One electron on the bare nuclei of C₄H₅Cl (SMILES C#CC(C)Cl)

The 10 nuclei of C₄H₅Cl are fixed by this idealized Z-matrix, in bohr and degrees:
C1
C2 C1 2.25
C3 C2 2.8 C1 180
C4 C3 2.85 C2 112
Cl5 C3 3.35 C2 108 C4 −120
H6 C1 2 C2 180
H7 C3 2.05 C2 110 C4 120
H8 C4 2.05 C3 111 C2 60
H9 C4 2.05 C3 111 C2 180
H10 C4 2.05 C3 112 C2 −60
One nonrelativistic electron in ℝ³ has H = −½Δ − Σ Zᵢ/rᵢ in atomic units. We enclose the deepest levels of this ion, C₄H₅Cl⁴⁵⁺.

Bounds are rounded outwards (lower ones down, upper ones up). Percentages come from the printed numbers.

Near a nucleus Z, the other 9 attract by Φ + U₁ + U₂ + …, where the multipole Uₗ has the angular mean square (Mₗrˡ)²/(2l+1), so M₁ is the field. Its 1s level should be near e = −Z²/2 − Φ. Distances are shown rounded, but all sums use them unrounded.
Cl5: Φ = 6/6.87 + 6/4.99 + 6/3.35 + 6/5.06 + 1/8.69 + 1/4.48 + 1/6.90 + 1/5.44 + 1/5.45 ≈ 5.905, so e ≈ −150.405. The fields, 0.53 from C3, 0.24 from C2, 0.23 from C4, 0.13 from C1 and 5 more, combine to M₁ = 1.16; M₂ = 0.236 and M₃ = 0.054.

Cutting space into disjoint balls and their exterior, with Neumann conditions, lowers every level. For a nucleus alone in a ball of radius d, the slopes of hydrogen's regular s and p solutions at Zd give floors, in units of Z²: Cl (d = 0.9) has its first two levels above −0.501×289 and −0.126×289; C (d = 0.7) has no level under −0.522×36; H (d = 0.6) has no level under −2.557. In Cl5's ball the others attract by at most Σ Z/(distance − 0.9) ≈ 6/5.97 + 6/4.09 + 6/2.45 + 6/4.16 + 1/7.79 + 1/3.58 + 1/6.004 + 1/4.54 + 1/4.55, which rounds up to 7.4. The exterior's potential is harmonic, so it is lowest on some ball's surface. For each ball, here are that attraction, the floors under its first two levels, and the floor under the potential on its surface.
ball | others | first | second | surface
C1 | 10.5 | −29.3 | – | −19.1
C2 | 13.5 | −32.3 | – | −22.1
C3 | 15.3 | −34.1 | – | −23.9
C4 | 11.9 | −30.7 | – | −20.5
Cl5 | 7.4 | −152.2 | −43.9 | −26.3
H7 (the worst H) | 14.0 | −16.6 | – | −15.7
So at most one level lies under ρ = −43.9, set by Cl5's second level, and the ground energy is at least −152.2, against −1058 for the united atom. The balls tried give no ρ a full hartree above the 1s levels of C, so those aren't enclosed.

With that count, Temple's lower bound lies about σ²/(−43.9 − e) under the energy of a trial function with variance σ². A plain 1s has σ² ≈ M₁²/Z² + 9M₂²/2Z⁴ + 45M₃²/Z⁶. The factor 1 + Σ Uₗ(1/(lZ²) + r/((l+1)Z)), over l ≤ L, cancels those multipoles and gains about 9M₁²/4Z⁴ + 15M₂²/2Z⁶ + 525M₃²/8Z⁸.
Cl5: σ² ≈ 1.16²/289 + 0.236²/18560 + 0.054²/536390 ≈ 0.0047, and with every remainder bounded it is at most 0.0047, costing 0.0047/107 = 4.4×10⁻⁵. Polarizing gains 3.6×10⁻⁵ + 1.7×10⁻⁸ + 2.7×10⁻¹¹, and leaves σ² ≤ 3.3×10⁻⁶, 1.6×10⁻⁸, 9.5×10⁻⁹ for L = 1, 2, 3.

Temple's and Ritz's bounds take 90 ms of interval arithmetic. The table has the level's enclosure without polarization, its widths before rounding as L grows, and the best enclosure.
level | near | L=0 | widths at L=1, 2, 3 | best | width/Φ
1 | Cl5 | [−150.405212, −150.405167] | 3×10⁻⁸, 1×10⁻¹⁰, 9×10⁻¹¹ | [−150.405204221, −150.405204220] | 2×10⁻⁸%

To more digits Cl5's e is in [−150.4051680, −150.4051679], so level 1 lies between 3.62×10⁻⁵ and 3.64×10⁻⁵ below it. The balls' −152.2 was 1.2% too low.